Casimir inequalities for a spin-½ Heisenberg strip with four sites, one triangle and two pendant spins per cell

Each cell n ∈ ℤ has spins aₙ, bₙ, cₙ and dₙ of length ½ (ħ = 1), and

H = Σₙ [2 (aₙ·bₙ + aₙ·aₙ₊₁ + cₙ·dₙ) + aₙ·cₙ + cₙ·aₙ₊₁].

Bound the ground-state energy per cell, e, in exact rationals by adding angular momenta.

Bounds and percentage ranges are rounded outwards (lower ends down, upper ends up), but a fraction's decimal after ≈ is rounded to the nearest. The gap and percentages come from the printed bounds.

Averaged over n, let x = ⟨aₙ·bₙ⟩, y = ⟨aₙ·cₙ + cₙ·aₙ₊₁⟩/2, z = ⟨aₙ·aₙ₊₁⟩ and u = ⟨cₙ·dₙ⟩, so that e = 2x + 2y + 2z + 2u. A block here is two groups of spins, with one coupling inside each and one between them. The pairs in a group of total length A add up to [A(A + 1) − Σs(s + 1)]/2, and groups of lengths A ≥ B have a scalar product in [−B(A + 1), AB]. A block's lowest level, averaged over its images under the lattice's symmetries, is a linear inequality on the means, and a linear program combines these.

Single bonds give x ≥ −3/4, y ≥ −3/4, z ≥ −3/4 and u ≥ −3/4, so e ≥ −3/2 − 3/2 − 3/2 − 3/2 = −6.

Blocks of three spins:
- a₁·(b₁ + a₂) ≥ −½×(1 + 1), so x + z ≥ −1 (the last optimum had −3/2).
- (a₁ + c₁ + a₂)² ≥ 3/4 (spin ½ or more) puts its three pairs' sum at or above (3/4 − 3×3/4)/2, so 2y + z ≥ −3/4 (was −9/4).
Then e = x + (x + z) + (2y + z) + 2u ≥ −3/4 − 1 − 3/4 − 3/2 = −4. An optimal point is x = −3/4, y = −1/4, z = −1/4, u = −3/4. Such blocks of four, five or six gain nothing in x, y, z and u alone.

Bring in the uncoupled p = ⟨aₙ·dₙ + dₙ·aₙ₊₁⟩/2, which must cancel in the end:
- (c₁ + d₁ + a₂)² ≥ 3/4 (spin ½ or more) puts its three pairs' sum at or above (3/4 − 3×3/4)/2, so y + u + p ≥ −3/4.
- With a₁ + a₂ of length 0 or 1, −2 d₁·(a₁ + a₂) + a₁·a₂ is at least 0 − 3/4 = −3/4 or −1 + 1/4 = −3/4, so z − 4p ≥ −3/4.
Then e = (1/2)x + (3/2)(x + z) + 2(y + u + p) + (1/2)(z − 4p) ≥ −3/8 − 3/2 − 3/2 − 3/8 = −15/4 = −3.75. An optimal point is x = −3/4, y = −1/8, z = −1/4, u = −3/4, p = 1/8.

Bring in the uncoupled q = ⟨bₙ·cₙ + cₙ·bₙ₊₁⟩/2, which must cancel in the end:
- With a₁ + c₁ of length 0 or 1, 2 (a₁ + c₁)·(b₁ + d₁ + a₂) + 5 a₁·c₁ is at least 0 − 15/4 = −15/4 or −5 + 5/4 = −15/4, so 2x + 7y + 2z + 2u + 2p + 2q ≥ −15/4.
- With a₁ + b₁ of length 0 or 1, −2 c₁·(a₁ + b₁) + a₁·b₁ is at least 0 − 3/4 = −3/4 or −1 + 1/4 = −3/4, so x − 2y − 2q ≥ −3/4.
- a₂·(a₁ + b₂ + a₃) ≥ −½×(3/2 + 1), so x + 2z ≥ −5/4.
- With c₁ + d₁ of length 0 or 1, −2 a₂·(c₁ + d₁) + c₁·d₁ is at least 0 − 3/4 = −3/4 or −1 + 1/4 = −3/4, so −2y + u − 2p ≥ −3/4.
Then e = (10/19)(2x + 7y + 2z + 2u + 2p + 2q) + (10/19)(x − 2y − 2q) + (8/19)(x + 2z) + (6/19)(−2y + u − 2p) + (2/19)(z − 4p) + (12/19)u ≥ −75/38 − 15/38 − 10/19 − 9/38 − 3/38 − 9/19 = −70/19 ≈ −3.6842. An optimal point is x = −53/76, y = −9/76, z = −21/76, u = −3/4, p = 9/76, q = 11/76.

All two-group blocks of up to six among nine consecutive spins (ordered a₁, b₁, c₁, d₁, a₂, …), with 22 unknowns, give e ≥ −117/32 ≈ −3.6563 from 13 inequalities, a separate certificate that is not printed. The uncoupled p and q were picked with hindsight, by trying subsets of the means in this program's certificate.

From above, take products of blocks in which two groups at full length are coupled to their least total spin. The projection theorem gives the moments, and a bond between blocks has their product. Periods of 1 and 2 cells were searched.
- Single spins, repeated every two cells: point a₁, d₁, b₂, c₂ up and b₁, c₁, a₂, d₂ down. Then x = −1/4, y = (−2×1/4 + 2×1/4)/4 = 0, z = −1/4 and u = −1/4, so e ≤ −3/2 = −1.5.
- Pairs, repeated every cell: couple a₁ with b₁ to a singlet, so that ⟨a₁·b₁⟩ = −3/4; likewise c₁ with d₁. Then x = −3/4, y = 0, z = 0 and u = −3/4, so e ≤ −3.
- Up to five spins: nothing lower was found.

Numerically, locally translation-invariant density matrices on 11 spins certify e ≥ −3.316 (0.9 s for the best cluster tried), and a matrix-product state of bond dimension 32 certifies e ≤ −3.277 (0.6 s). The gap between the rational bounds −117/32 (from all two-group blocks) and −3 is 0.656, about 20% of |e| ≈ 3.277. By the numerical bounds, the rational lower bound's own error is 51 to 58% of that gap.

The matrix-product state has x = −0.6397, y = −0.0622, z = −0.2007, u = −0.7363, p = 0.0557 and q = 0.0550 (uncertified). Its excess over −70/19 is the sum of each inequality's slack times its multiplier:

inequality | slack | multiplier | product
2x + 7y + 2z + 2u + 2p + 2q ≥ −15/4 | 0.3826 | 10/19 | 0.2014
x − 2y − 2q ≥ −3/4 | 0.1247 | 10/19 | 0.0656
x + 2z ≥ −5/4 | 0.2089 | 8/19 | 0.0880
−2y + u − 2p ≥ −3/4 | 0.0267 | 6/19 | 0.0084
z − 4p ≥ −3/4 | 0.3265 | 2/19 | 0.0344
u ≥ −3/4 | 0.0137 | 12/19 | 0.0087

These products, from the rounded means, add up to 0.4065.

With coupling J on the x, z and u bonds, e = Jx + 2y + Jz + Ju. Keep to coupled pairs. Other blocks then matter too:
- c₁·(a₁ + a₂) ≥ −½×(1 + 1), so y ≥ −1/2.
- c₁·(a₁ + d₁ + a₂) ≥ −½×(3/2 + 1), so 2y + u ≥ −5/4.
- a₂·(c₁ + b₂ + c₂) ≥ −½×(3/2 + 1), so x + 2y ≥ −5/4.

J | optimal x, y, z, u | e ≥
0 to 1/3 | −1/4, −1/2, 1/4, −1/4 | −1 − (1/4)J
1/3 to 4 | −3/4, −1/4, −1/4, −3/4 | −1/2 − (7/4)J